Temple's inequality for hard-core bosons on a tree of five sites

The bonds ⟨ij⟩ are 1–2, 2–3, 2–4, 4–5. N bosons, at most one to a site, have H = Σ [V nᵢnⱼ − t(bᵢ†bⱼ + bⱼ†bᵢ)]. Enclose the lowest eigenvalue E₀ for
  (a) N = 3; t = 3 on 1–2, 2–3 and 1 elsewhere; V = 1
  (b) N = 3; t = 3 on 4–5 and 2 elsewhere; V = 1 on 1–2, 2–3 and 2 elsewhere
  (c) N = 3; t = 3 on 4–5 and 1 elsewhere; V = 1 on 1–2, 2–3 and 6 elsewhere

Bounds on energies and overlaps are rounded outwards (lower ones down, upper ones up). Percentages come from the rounded numbers as printed.

(a) No off-diagonal element is positive, so by Perron–Frobenius some ground state is nonnegative and has every symmetry. Up to the site permutation (1 3), the amplitudes (with their weights) are ψ₁ on 11100 (1), ψ₂ on 11010 (2), ψ₃ on 11001 (2), ψ₄ on 10110 (1), ψ₅ on 10101 (1), ψ₆ on 10011 (2), ψ₇ on 01011 (1). The weight w counts the configurations that share an amplitude. H is symmetric for the squared norm Σ wψ², and ⟨H⟩ = Σ wψ(Hψ)/Σ wψ². On the amplitudes, H acts as
  (Hψ)₁ = 2ψ₁ − ψ₄
  (Hψ)₂ = 2ψ₂ − ψ₃ − 3ψ₄
  (Hψ)₃ = −ψ₂ + ψ₃ − 3ψ₅ − ψ₆
  (Hψ)₄ = −ψ₁ − 6ψ₂ − ψ₅
  (Hψ)₅ = −6ψ₃ − ψ₄
  (Hψ)₆ = −ψ₃ + ψ₆ − 3ψ₇
  (Hψ)₇ = −6ψ₆ + 2ψ₇

Delete row and column 5. What is left maps (1, 3, 2, 5, 3, 4) to (−3, −11, −4, −19, −11, −10), so none of its levels is below the smallest entry-by-entry ratio of the second vector to the first (Barta). By interlacing, the second level of these equations is at least β = −19/5. Then ⟨(H − E₀)(H − β)⟩ ≥ 0 gives E₀ ≥ ⟨H⟩ − σ²/(β − ⟨H⟩), for a state of variance σ² with ⟨H⟩ < β (Temple), while E₀ ≤ ⟨H⟩.

ψ = (1, 2, 3, 3, 4, 1, 1) has Hψ = (−1, −8, −12, −17, −21, −5, −4), and
  ⟨ψ|ψ⟩ = 1 + 8 + 18 + 9 + 16 + 2 + 1 = 55
  ⟨ψ|Hψ⟩ = −1 − 32 − 72 − 51 − 84 − 10 − 4 = −254
  ⟨Hψ|Hψ⟩ = 1 + 128 + 288 + 289 + 441 + 50 + 16 = 1213
So ⟨H⟩ = −254/55 ≤ −4.6181 and σ² = 1213/55 − (254/55)² ≈ 0.7269. In terms of the three sums, Temple's bound is (β⟨ψ|Hψ⟩ − ⟨Hψ|Hψ⟩)/(β⟨ψ|ψ⟩ − ⟨ψ|Hψ⟩), so E₀ ≥ [−(19/5)·(−254) − 1213]/[−(19/5)·55 + 254] = −413/75 ≥ −5.5067.

ψ = (2, 7, 9, 12, 14, 3, 3) has Hψ = (−8, −31, −43, −58, −66, −15, −12), and
  ⟨ψ|ψ⟩ = 4 + 98 + 162 + 144 + 196 + 18 + 9 = 631
  ⟨ψ|Hψ⟩ = −16 − 434 − 774 − 696 − 924 − 90 − 36 = −2970
  ⟨Hψ|Hψ⟩ = 64 + 1922 + 3698 + 3364 + 4356 + 450 + 144 = 13998
So ⟨H⟩ = −2970/631 ≤ −4.7068 and σ² = 13998/631 − (2970/631)² ≈ 0.0297. Then E₀ ≥ [−(19/5)·(−2970) − 13998]/[−(19/5)·631 + 2970] ≥ −4.7397. This state's squared overlap with the ground state is at least (β − ⟨H⟩)/(β − E₀) (Eckart), and so by the lower bound at least 0.964.

Hence −4.7397 ≤ E₀ ≤ −4.7068, a gap of 0.70% of the trial energy's depth below the best unsymmetrized configuration (at 0). Numerically (uncertified) E₀ ≈ −4.7104, so the lower bound has 89% of the slack.

(b) Now
  (Hψ)₁ = 2ψ₁ − 2ψ₄
  (Hψ)₂ = 3ψ₂ − 3ψ₃ − 2ψ₄
  (Hψ)₃ = −3ψ₂ + ψ₃ − 2ψ₅ − 2ψ₆
  (Hψ)₄ = −2ψ₁ − 4ψ₂ − 3ψ₅
  (Hψ)₅ = −4ψ₃ − 3ψ₄
  (Hψ)₆ = −2ψ₃ + 2ψ₆ − 2ψ₇
  (Hψ)₇ = −4ψ₆ + 4ψ₇

Delete row and column 5. What is left maps (2, 3, 3, 5, 2, 2) to (−6, −10, −10, −16, −6, 0), so β = −10/3.

ψ = (1, 2, 2, 4, 4, 1, 0) has Hψ = (−6, −8, −14, −22, −20, −2, −4), and
  ⟨ψ|ψ⟩ = 1 + 8 + 8 + 16 + 16 + 2 = 51
  ⟨ψ|Hψ⟩ = −6 − 32 − 56 − 88 − 80 − 4 = −266
  ⟨Hψ|Hψ⟩ = 36 + 128 + 392 + 484 + 400 + 8 + 16 = 1464
So ⟨H⟩ = −266/51 ≤ −5.2156 and σ² = 1464/51 − (266/51)² ≈ 1.5025. Then E₀ ≥ [−(10/3)·(−266) − 1464]/[−(10/3)·51 + 266] = −433/72 ≥ −6.0139.

ψ = (4, 7, 9, 15, 15, 3, 1) has Hψ = (−22, −36, −48, −81, −81, −14, −8), and
  ⟨ψ|ψ⟩ = 16 + 98 + 162 + 225 + 225 + 18 + 1 = 745
  ⟨ψ|Hψ⟩ = −88 − 504 − 864 − 1215 − 1215 − 84 − 8 = −3978
  ⟨Hψ|Hψ⟩ = 484 + 2592 + 4608 + 6561 + 6561 + 392 + 64 = 21262
So ⟨H⟩ = −3978/745 ≤ −5.3395 and σ² = 21262/745 − (3978/745)² ≈ 0.0283. Then E₀ ≥ [−(10/3)·(−3978) − 21262]/[−(10/3)·745 + 3978] ≥ −5.3538. This state's squared overlap with the ground state is at least 0.992.

Hence −5.3538 ≤ E₀ ≤ −5.3395, a gap of 0.27% of the trial energy's depth below the best unsymmetrized configuration (at 0). Numerically E₀ ≈ −5.3428, so the lower bound has 77% of the slack.

(c) Now
  (Hψ)₁ = 2ψ₁ − ψ₄
  (Hψ)₂ = 7ψ₂ − 3ψ₃ − ψ₄
  (Hψ)₃ = −3ψ₂ + ψ₃ − ψ₅ − ψ₆
  (Hψ)₄ = −ψ₁ − 2ψ₂ − 3ψ₅
  (Hψ)₅ = −2ψ₃ − 3ψ₄
  (Hψ)₆ = −ψ₃ + 6ψ₆ − ψ₇
  (Hψ)₇ = −2ψ₆ + 12ψ₇

Delete row and column 5. What is left maps (2, 2, 3, 5, 1, 1) to (−1, 0, −4, −6, 2, 10), so β = −4/3.

ψ = (1, 1, 1, 4, 4, 0, 0) has Hψ = (−2, 0, −6, −15, −14, −1, 0), and
  ⟨ψ|ψ⟩ = 1 + 2 + 2 + 16 + 16 = 37
  ⟨ψ|Hψ⟩ = −2 − 12 − 60 − 56 = −130
  ⟨Hψ|Hψ⟩ = 4 + 72 + 225 + 196 + 2 = 499
So ⟨H⟩ = −130/37 ≤ −3.5135 and σ² = 499/37 − (130/37)² ≈ 1.1417. Then E₀ ≥ [−(4/3)·(−130) − 499]/[−(4/3)·37 + 130] = −977/242 ≥ −4.0372.

ψ = (3, 3, 6, 16, 16, 1, 0) has Hψ = (−10, −13, −20, −57, −60, 0, −2), and
  ⟨ψ|ψ⟩ = 9 + 18 + 72 + 256 + 256 + 2 = 613
  ⟨ψ|Hψ⟩ = −30 − 78 − 240 − 912 − 960 = −2220
  ⟨Hψ|Hψ⟩ = 100 + 338 + 800 + 3249 + 3600 + 4 = 8091
So ⟨H⟩ = −2220/613 ≤ −3.6215 and σ² = 8091/613 − (2220/613)² ≈ 0.0835. Then E₀ ≥ [−(4/3)·(−2220) − 8091]/[−(4/3)·613 + 2220] ≥ −3.6581. This state's squared overlap with the ground state is at least 0.984.

Hence −3.6581 ≤ E₀ ≤ −3.6215, a gap of 1.0% of the trial energy's depth below the best unsymmetrized configuration (at 0). Numerically E₀ ≈ −3.6305, so the lower bound has 75% of the slack.